Is there a gap in a qubit chain with the move 0011 ↔ 0101?

Each site of an infinite chain has the states |0⟩, |1⟩, and H = Σhᵢ, where hᵢ acts on 4 consecutive sites as P₁ + P₂, with orthogonal projectors on
P₁: 2|0011⟩ − 3|0101⟩
P₂: |1011⟩
Bound Δ, the infimum of the positive spectrum over all finite defects and domain walls between zero-energy states.

All bounds are rounded outwards (lower ones down, upper ones up). The percentage width comes from the printed bounds.

The moves conserve the count N(1). Up to period 3, the repeating patterns on which no term acts are 0, 1 and 001.

Upper bounds. H maps a finite defect in such patterns only to other shapes and positions of it, and any positive level among these is at least Δ. A search of thousands of defects for low levels gave these examples:
- …000 1110 111… and …000 10110 111… form a closed class, which stays in place. On it 13H = [[17,−6], [−6,35]]. Here the lowest level is (26 − 3√13)/13 ≤ 1.168.
- …111 0 111… cannot move. On it H = 1.
- …000 111… and …000 10 111… form a closed class, which stays in place. On it 13H = [[4,−6], [−6,22]]. Here the lowest level is (13 − 3√13)/13 ≤ 0.1680.

On 5 sites, h₁+h₂ splits the strings on which it acts into connected classes:
00011 00101 (and 2 more with this spectrum): [[4,−6], [−6,9]]/13, eigenvalues 0, 1
00111 01011: [[4,−6], [−6,22]]/13, characteristic polynomial 13x² − 26x + 4, eigenvalues (13 − 3√13)/13, (13 + 3√13)/13
10110 (and 2 more with this spectrum): 1

On 7 sites, h₁+h₂+h₃+h₄ has these classes:
0000011 0000101 (and 12 more with this spectrum): [[4,−6], [−6,9]]/13, eigenvalues 0, 1
0000111 0001011 (and 10 more with this spectrum): [[4,−6], [−6,22]]/13, characteristic polynomial 13x² − 26x + 4, eigenvalues (13 − 3√13)/13, (13 + 3√13)/13
0001101 0010011 0010101 (and 2 more with this spectrum): [[4,0,−6], [0,4,−6], [−6,−6,18]]/13, eigenvalues 0, 4/13, 22/13
0011011 0100111 0101011: [[17,0,−6], [0,4,−6], [−6,−6,31]]/13, characteristic polynomial 169x³ − 676x² + 647x − 104, eigenvalues 0.201, 1.16, 2.64
0110110 (and 16 more with this spectrum): 1
1011011: 2

Lower bounds. Let εₘ be the least nonzero level of m consecutive terms with open ends. Terms more than 3 apart commute, so their products are ≥ 0, and ‖h‖ ≤ 1. Squaring the block and adding its translates, as Knabe did, then gives Δ ≥ (mεₘ − 3²)/(m − 3), which no length below makes positive. More flexibly, a semidefinite program makes Σᵢⱼhᵢhⱼ/(m − |i − j|) − γΣhᵢ/m + Y⊗1 − 1⊗Y ≥ 0 on the block, where Y acts on the excited states of m − 1 terms, within each class of strings that they connect. Over all translates Y cancels and only distant products are missing, so H² ≥ γH and Δ ≥ γ.
m | largest matrix | εₘ ≥ | in the class of | unknowns in Y | γ | seconds
4 | 3 | 0.1679 | 0000111 | 29 | fails (≈ −0.38) | 0.04
5 | 5 | 0.1679 | 00000111 | 79 | 0.0569 | 0.5
6 | 5 | 0.1679 | 000000111 | 201 | 0.0569 | 1
7 | 8 | 0.1679 | 0000000111 | 488 | 0.127 | 2
8 | 8 | 0.1679 | 00000000111 | 1153 | 0.127 | 8
9 | 13 | 0.1679 | 000000000111 | 2669 | 0.127 | 20

What mattered at m = 8. Each version of that inequality is limited by a worst block state (uncertified), whose products at distance 0, 1, … add up to about the best γ, in units of its energy. With Y = 0 it has 6, 11, 11, 22, 11, 22, 6, 11% of its energy on successive terms (averaged over degenerate states), whereas Y forces equal shares.
version | % of its energy in the leading parts of h | products by distance | γ
Y = 0 | P₁: 100 | 1.000, ≈0, −1.118, ≈0, 0.097, ≈0, ≈0, ≈0 | none
no products beyond distance 3 | P₁: 100 | 1.000, ≈0, −1.132, ≈0 | none
full | P₁: 100 | 1.000, ≈0, −0.970, ≈0, 0.097, ≈0, ≈0, ≈0 | 0.127

So 0.127 ≤ Δ ≤ 0.1680, a width of 24% of the upper bound.